Quantum bond vibrations in a C₁₈H₁₂ skeleton with two five-membered rings and two seven-membered rings

In a Su–Schrieffer–Heeger model without Coulomb terms, 18 π electrons in all, each of spin ½, move on 18 carbon atoms, bonded along 1–2–3–4–5–6–7–8–9–10–1, 3–9, 4–13–12–11–5, 11–18–17–16–15–14–12. The one-electron matrix h has −t on each of the 21 bonds, and each t is the coordinate of its own untruncated oscillator, with the potential (t − 1)²/κ and the quantum ω. In units of an unstrained bond's hopping, κ = 0.5 and ω = 0.2. Enclose the ground energy E, counted from the free oscillators' zero-point energy.

Bounds are rounded outwards (lower ones down, upper ones up), and both terms of a bond's energy are rounded so as to lower it. The tables' gaps come from the printed numbers.

At t = 1, det(x + h) = x¹⁸ − 21x¹⁶ + 180x¹⁴ − 4x¹³ − 816x¹² + 48x¹¹ + 2117x¹⁰ − 210x⁹ − 3171x⁸ + 414x⁷ + 2635x⁶ − 366x⁵ − 1113x⁴ + 130x³ + 204x² − 14x − 13. The occupied Hückel levels are −2.516, −2.165, −1.727, −1.577, −1.341, −1.134, −0.934, −0.474, −0.429, which before rounding give −24.595. A Lewis structure that doubles 1–10, 2–3, 4–5, 6–7, 8–9, 11–18, 12–13, 14–15, 16–17, at t = 1.5, gives E ≤ −9·2.5 = −22.5.

At any geometry the electrons' energy is at least −tr|X|, with X = h − μ, and tr|X| ≤ tr(A + XA⁻¹X)/2 for every matrix A > 0. That is quadratic in the t's, so H lies above a set of softened harmonic oscillators. For μ = 0 and a diagonal A, each atom adds −A/2. A bond gains −ct², with c the mean of 1/A on its two atoms, and its ground energy is −c/(1 − κc) + (ω/2)(√(1 − κc) − 1).
A = 2, as in McClelland's bound, gives E ≥ −18·1 − 21(0.6667 + 0.0134) = −32.2821. Better, take A = 1.9 on the twelve atoms with two bonds and 2.3 on the six atoms with three bonds:
eight bonds of type 2–2: c = 10/19, 1 − κc = 14/19, energy −0.7143 − 0.0142
eight bonds of type 2–3: c = 210/437, 1 − κc = 332/437, energy −0.6326 − 0.0129
five bonds of type 3–3: c = 10/23, 1 − κc = 18/23, energy −0.5556 − 0.0116
So E ≥ −(12·1.9 + 6·2.3)/2 − 8·0.7285 − 8·0.6455 − 5·0.5672 = −32.128.

From above, relaxing the bonds to t = 1 + κp, with p the bond order, moves the levels to −3.20, −2.79, −2.26, −2.08, −1.77, −1.45, −1.22, −0.63, −0.57, at an elastic cost of 3.673. From the unrounded levels, that determinant gives E ≤ −28.262, and mixing in states with one phonon and one electron–hole pair gives E ≤ −28.372 (20 ms). The unrounded levels' HOMO–LUMO gap goes from 0.748 to 1.010. The tables give upper minus lower bound relative to the upper bound's gain over Hückel, here 3.777. The choice A = |X|, with μ at the Fermi level, makes the inequality exact at one geometry. At the relaxed one its diagonal is 1.73, 1.65, 1.95, 1.97, 1.96, 1.66, 1.73, 1.65, 1.99, 1.64, 1.95, 2.00, 1.60, 1.65, 1.73, 1.69, 1.72, 1.67. The first two rows are worked above, and each later bound is a separate certificate with a full matrix A.
A | E ≥ | gap
a number | −32.2821 | 104%
by number of bonds | −32.128 | 99%
|X| with every t ≈ 1.29 | −28.789 | 11%
|X| at the relaxed geometry | −28.749 | 10%
optimized (30 ms) | −28.731 | 9.5%

At the relaxed geometry the comparison potential touches the true one and is convex, so for classical nuclei that geometry is the global minimum (to 10⁻⁶ in energy). The optimized A leaves frequencies of 0.69 to 0.88 times ω. Against the determinant it loses 0.469, 3.4% of that in the potential's minimum and 96.6% in zero-point energy, while the phonon admixture gains 0.110. Uncertified:
bonds | Hückel p | relaxed t | mean t in the lower bound
1–2, 17–18 | 0.63 | 1.31 | 1.31
1–10 | 0.68 | 1.35 | 1.34
2–3, 4–13 | 0.63 | 1.32 | 1.31
3–4, 4–5 | 0.47 | 1.23 | 1.23
3–9 | 0.45 | 1.22 | 1.22
5–6 | 0.61 | 1.31 | 1.30
5–11 | 0.48 | 1.24 | 1.23
6–7 | 0.64 | 1.32 | 1.32
7–8 | 0.67 | 1.33 | 1.33
8–9 | 0.57 | 1.29 | 1.28
9–10 | 0.56 | 1.28 | 1.28
11–12 | 0.44 | 1.21 | 1.21
11–18 | 0.62 | 1.32 | 1.31
12–13 | 0.59 | 1.30 | 1.29
12–14 | 0.56 | 1.28 | 1.27
14–15 | 0.69 | 1.35 | 1.34
15–16 | 0.62 | 1.30 | 1.30
16–17 | 0.66 | 1.34 | 1.33

one change | range of relaxed t | E ≥, relaxed A | E ≥, optimized A | E ≤ | gap
ω = 0.03 | as above | −28.336 | −28.336 | −28.281 | 1.5%
ω = 0.3 | as above | −28.992 | −28.953 | −28.419 | 14%
ω = 0.5 | as above | −29.477 | −29.381 | −28.500 | 23%
ω = 1 | as above | −30.691 | −30.377 | −28.658 | 42%
κ = 0.1 | 1.04 to 1.07 | −25.436 | −25.435 | −25.354 | 11%
κ = 0.2 | 1.09 to 1.14 | −26.270 | −26.267 | −26.112 | 10%
κ = 0.3 | 1.13 to 1.21 | −27.100 | −27.093 | −26.867 | 9.9%
κ = 1.2 | 1.48 to 1.88 | unstable | −34.385 | −33.617 | 8.5%
κ = 1.5 | 1.56 to 2.16 | unstable | −36.801 | −35.863 | 8.3%